Density-matrix bounds for triplet Se₂ as its bond stretches, (12e, 8o)

The bond length is set to r = 1.8, 2.17, 2.6, 3.1, 3.7, 4.3 and 5.4 Å. At each point H is the Coulomb Hamiltonian of 12 electrons in the 8 natural orbitals of a ³B₁g CASSCF/cc-pVDZ solution, with 28 inner orbitals (7 ag, 1 b₁g, 3 b₂g, 3 b₃g, 1 au, 7 b₁u, 3 b₂u, 3 b₃u) kept full. This finite model is defined by its integrals in double precision, and its lower bounds say nothing about the continuum.

Orbitals at 2.17 Å (D2h labels; main atomic weights):
1 (ag): mainly s (σ); Se 4s 97%
2 (b₁u): mainly s (σ); Se 4s 88%, Se 4p 12%
3 (b₂u), 4 (b₃u): π; Se 4p 99%
5 (ag): σ; Se 4p 96%
6 (b₂g), 7 (b₃g): π*; Se 4p 100%
8 (b₁u): σ*; Se 4p 84%, Se 4s 12%

E(r) is H's lowest triplet eigenvalue, in millihartree (mEh) from −4799.630 hartree. The correlation energy will mean its depth below Φ, the high-spin determinant of these orbitals with most weight in that state. How do the lower bounds hold up along this path, and what do they prove about its shape?

Energy bounds are rounded outwards (lower ones down, upper ones up). The gaps and percentages that follow come from the printed numbers, and are rounded up where marked ≤.

⟨H⟩ is linear in the one- and two-electron density matrices (the moments), so its minimum under conditions that every state obeys is a lower bound, here certified in interval arithmetic. The minimizing moments are called the optimum. With annihilators a, occupations n = a†a and their total N, ⟨B†B⟩ ≥ 0 for any linear combination B of monomials aa (D), a†a† (Q) or a†a (G). For aaa (T1) or a†aa (T2), the three-electron terms cancel in ⟨B†B + BB†⟩ ≥ 0. With S_z = S = 1, the sum rules are ⟨X(N↑ − 7)⟩ = ⟨X(N↓ − 5)⟩ = ⟨XS₊⟩ = 0 for X = 1 or a†a.

Full CI gives the trial state Ψ (³B₁g), which is numerically exact, so the gaps below are the lower bounds' own slack.
r | natural occupations | weight of Φ | correlation energy | E ≤
1.8 Å | 2.00 2.00 1.98 1.98 1.98 1.02 1.02 0.02 | 0.97 | 27.5 | 75.369
2.17 Å | 2.00 2.00 1.96 1.96 1.96 1.04 1.04 0.05 | 0.94 | 49.1 | −49.327
2.6 Å | 2.00 2.00 1.90 1.90 1.89 1.10 1.10 0.11 | 0.86 | 82.8 | −21.952
3.1 Å | 2.00 2.00 1.75 1.75 1.68 1.25 1.25 0.32 | 0.64 | 132 | 24.700
3.7 Å | 2.00 2.00 1.55 1.55 1.45 1.45 1.25 0.75 | 0.26 | 206 | 41.573
4.3 Å | 2.00 2.00 1.51 1.51 1.49 1.49 1.09 0.91 | 0.16 | 261 | 43.254
5.4 Å | 2.00 2.00 1.50 1.50 1.50 1.50 1.02 0.98 | 0.13 | 313 | 43.617
At 3.7 Å, 4.3 Å and 5.4 Å, Φ is a poor reference. It may lie well above the Hartree–Fock determinant, which would make the relative gaps there look smaller.

Lower bounds, with each gap as a share of the correlation energy:
r | DQ | DQG | DQG+T1 | DQG+T1+T2
1.8 Å | 14.2 (222%) | 74.739 (2.3%) | 74.867 (1.8%) | 75.362 (0.025%)
2.17 Å | −181.6 (269%) | −51.155 (3.7%) | −50.971 (3.3%) | −49.368 (0.084%)
2.6 Å | −265 (294%) | −26.24 (5.2%) | −25.58 (4.4%) | −22.335 (0.46%)
3.1 Å | −327 (266%) | 19.85 (3.7%) | 21.35 (2.5%) | 24.245 (0.34%)
3.7 Å | −386 (208%) | 38.82 (1.3%) | 39.610 (0.95%) | 41.147 (0.21%)
4.3 Å | −425 (179%) | 42.455 (0.31%) | 42.811 (0.17%) | 43.152 (0.039%)
5.4 Å | −473 (165%) | 43.593 (0.0077%) | 43.612 (0.0016%) | 43.616 (≤ 0.00032%)
mean seconds | 0.3 | 0.6 | 1.1 | 6.5

Next is the DQG optimum, uncertified. An eigenvalue is the least value of a condition's mean square over B with coefficients of norm 1 (– if above −10⁻⁵). At 3.1 Å, 3.7 Å, 4.3 Å and 5.4 Å another triplet is so close that the optimum may resemble a mixture of states.
r | DQG gap | largest difference from Ψ's occupations | T1 eigenvalue | T2 eigenvalue | gap closed by T1
1.8 Å | 0.630 | 0.0012 | −0.00060 | −0.0015 | 20%
2.17 Å | 1.828 | 0.0041 | −0.0014 | −0.0040 | 10%
2.6 Å | 4.288 | 0.013 | −0.0049 | −0.013 | 15%
3.1 Å | 4.85 | 0.052 | −0.025 | −0.047 | 31%
3.7 Å | 2.753 | 0.29 | −0.056 | −0.089 | 29%
4.3 Å | 0.799 | 0.31 | −0.060 | −0.10 | 45%
5.4 Å | 0.024 | 0.010 | −0.048 | −0.054 | 79%

At 2.17 Å, Ψ has the leading weights |22222110⟩ 0.936, |22112220⟩ 0.026, |22211211⟩ 0.013 (digits are occupations of that point's natural orbitals, in order). The DQG optimum violates T1, for example on orbitals 1 [mainly s (σ)], 3, 4 [π] and 6, 7 [π*]. Take B₁ = a₄↓a₃↓a₁↓ and B₂ = a₇↓a₆↓a₁↓ (braces are anticommutators).
rounded mean of | Ψ | DQG
{B₁†, B₁} = n₁↓n₃↓n₄↓ + (1−n₁↓)(1−n₃↓)(1−n₄↓) = 1 − n₁↓ − n₃↓ − n₄↓ + n₁↓n₃↓ + n₁↓n₄↓ + n₃↓n₄↓ | 0.9457 | 0.9427
{B₂†, B₂} = n₁↓n₆↓n₇↓ + (1−n₁↓)(1−n₆↓)(1−n₇↓) | 0.0279 | 0.0304
{B₁†, B₂} = [n₁↓ + (1−n₁↓)]a†₃↓a†₄↓a₇↓a₆↓ = a†₃↓a†₄↓a₇↓a₆↓ | 0.1592 | 0.1709
In the last column the cross term's size exceeds the Cauchy–Schwarz limit √(0.9427×0.0304) = 0.1693. For B = B₁ − 6B₂, ⟨B†B + BB†⟩ = 0.9427 + 36×0.0304 − 12×0.1709 = −0.0137, against 0.0397 in Ψ. Alone, this 2×2 block gives E ≥ −51.140, closing 0.8% of the gap.

That optimum also violates T2, for example on orbitals 3, 4 [π], 5 [σ], 6, 7 [π*] and 8 [σ*]. Take B₁ = a†₈↓a₄↓a₃↓, B₂ = a†₈↓a₇↓a₆↓ and B₃ = a†₅↓a₆↓a₃↓.
rounded mean of | Ψ | DQG
{B₁†, B₁} = n₃↓n₄↓(1−n₈↓) + (1−n₃↓)(1−n₄↓)n₈↓ = n₈↓ + n₃↓n₄↓ − n₃↓n₈↓ − n₄↓n₈↓ | 0.9392 | 0.9355
{B₂†, B₂} = n₆↓n₇↓(1−n₈↓) + (1−n₆↓)(1−n₇↓)n₈↓ | 0.0353 | 0.0369
{B₃†, B₃} = n₃↓(1−n₅↓)n₆↓ + (1−n₃↓)n₅↓(1−n₆↓) | 0.0134 | 0.0136
{B₁†, B₂} = [(1−n₈↓) + n₈↓]a†₃↓a†₄↓a₇↓a₆↓ = a†₃↓a†₄↓a₇↓a₆↓ | 0.1592 | 0.1709
{B₁†, B₃} = −[n₃↓ + (1−n₃↓)]a†₄↓a†₅↓a₈↓a₆↓ = −a†₄↓a†₅↓a₈↓a₆↓ | 0.0749 | 0.0802
{B₂†, B₃} = −[n₆↓ + (1−n₆↓)]a†₅↓a†₇↓a₈↓a₃↓ = −a†₅↓a†₇↓a₈↓a₃↓ | 0.0189 | 0.0215
For B = B₁ − 8B₂ + 7B₃, the last column gives ⟨B†B + BB†⟩ = 0.9355 + 64×0.0369 + 49×0.0136 − 16×0.1709 + 14×0.0802 − 112×0.0215 = −0.0561, against 0.2396 in Ψ. Alone, this 3×3 block gives E ≥ −51.147, closing 0.4% of the gap.

At 3.1 Å, where the DQG gap is largest in mEh, Ψ has the leading weights |22222110⟩ 0.639, |22112220⟩ 0.147, |22211211⟩ 0.053. The DQG optimum violates T1, for example on orbitals 3, 4 [π], 5 [σ], 6 [π*] and 8 [σ*]. Take B₁ = a₈↓a₄↓a₃↓ and B₂ = a₆↓a₅↓a₃↓.
rounded mean of | Ψ | DQG
{B₁†, B₁} = n₃↓n₄↓n₈↓ + (1−n₃↓)(1−n₄↓)(1−n₈↓) = 1 − n₃↓ − n₄↓ − n₈↓ + n₃↓n₄↓ + n₃↓n₈↓ + n₄↓n₈↓ | 0.200 | 0.217
{B₂†, B₂} = n₃↓n₅↓n₆↓ + (1−n₃↓)(1−n₅↓)(1−n₆↓) | 0.015 | 0.027
{B₁†, B₂} = [n₃↓ + (1−n₃↓)]a†₄↓a†₈↓a₆↓a₅↓ = a†₄↓a†₈↓a₆↓a₅↓ | 0.050 | 0.092
In the last column the cross term's size exceeds the Cauchy–Schwarz limit √(0.217×0.027) = 0.077. For B = B₁ − 2B₂, ⟨B†B + BB†⟩ = 0.217 + 4×0.027 − 4×0.092 = −0.043, against 0.060 in Ψ. Alone, this 2×2 block gains next to nothing.

That optimum also violates T2, for example on orbitals 3, 4 [π], 5 [σ], 6, 7 [π*] and 8 [σ*]. Take B₁ = a†₇↓a₈↓a₄↓, B₂ = a†₇↓a₆↓a₅↓ and B₃ = a†₃↓a₅↓a₄↓.
rounded mean of | Ψ | DQG
{B₁†, B₁} = n₄↓(1−n₇↓)n₈↓ + (1−n₄↓)n₇↓(1−n₈↓) = n₇↓ − n₄↓n₇↓ + n₄↓n₈↓ − n₇↓n₈↓ | 0.218 | 0.227
{B₂†, B₂} = n₅↓n₆↓(1−n₇↓) + (1−n₅↓)(1−n₆↓)n₇↓ | 0.036 | 0.041
{B₃†, B₃} = (1−n₃↓)n₄↓n₅↓ + n₃↓(1−n₄↓)(1−n₅↓) | 0.033 | 0.036
{B₁†, B₂} = [(1−n₇↓) + n₇↓]a†₄↓a†₈↓a₆↓a₅↓ = a†₄↓a†₈↓a₆↓a₅↓ | 0.050 | 0.092
{B₁†, B₃} = [n₄↓ + (1−n₄↓)]a†₃↓a†₈↓a₇↓a₅↓ = a†₃↓a†₈↓a₇↓a₅↓ | 0.050 | 0.092
{B₂†, B₃} = −[n₅↓ + (1−n₅↓)]a†₃↓a†₆↓a₇↓a₄↓ = −a†₃↓a†₆↓a₇↓a₄↓ | 0.015 | 0.018
For B = B₁ − B₂ − B₃, the last column gives ⟨B†B + BB†⟩ = 0.227 + 0.041 + 0.036 − 2×0.092 − 2×0.092 + 2×0.018 = −0.028, against 0.117 in Ψ. Alone, this 3×3 block gains next to nothing.

One point's lower bound and another's upper bound enclose E(5.4 Å) − E(2.17 Å), which the trial energies put at 92.944.
conditions | at least | at most | width over that
DQG | 43.593 − (−49.327) = 92.92 | 43.617 − (−51.155) = 94.772 | 2.0%
DQG+T1 | 43.612 − (−49.327) = 92.939 | 43.617 − (−50.971) = 94.588 | 1.8%
DQG+T1+T2 | 43.616 − (−49.327) = 92.943 | 43.617 − (−49.368) = 92.985 | 0.045%
DQG proves that 2.17 Å is the lowest of these points in this orbital space, whereas DQ cannot rule out 2.6 Å, 3.1 Å, 3.7 Å, 4.3 Å or 5.4 Å.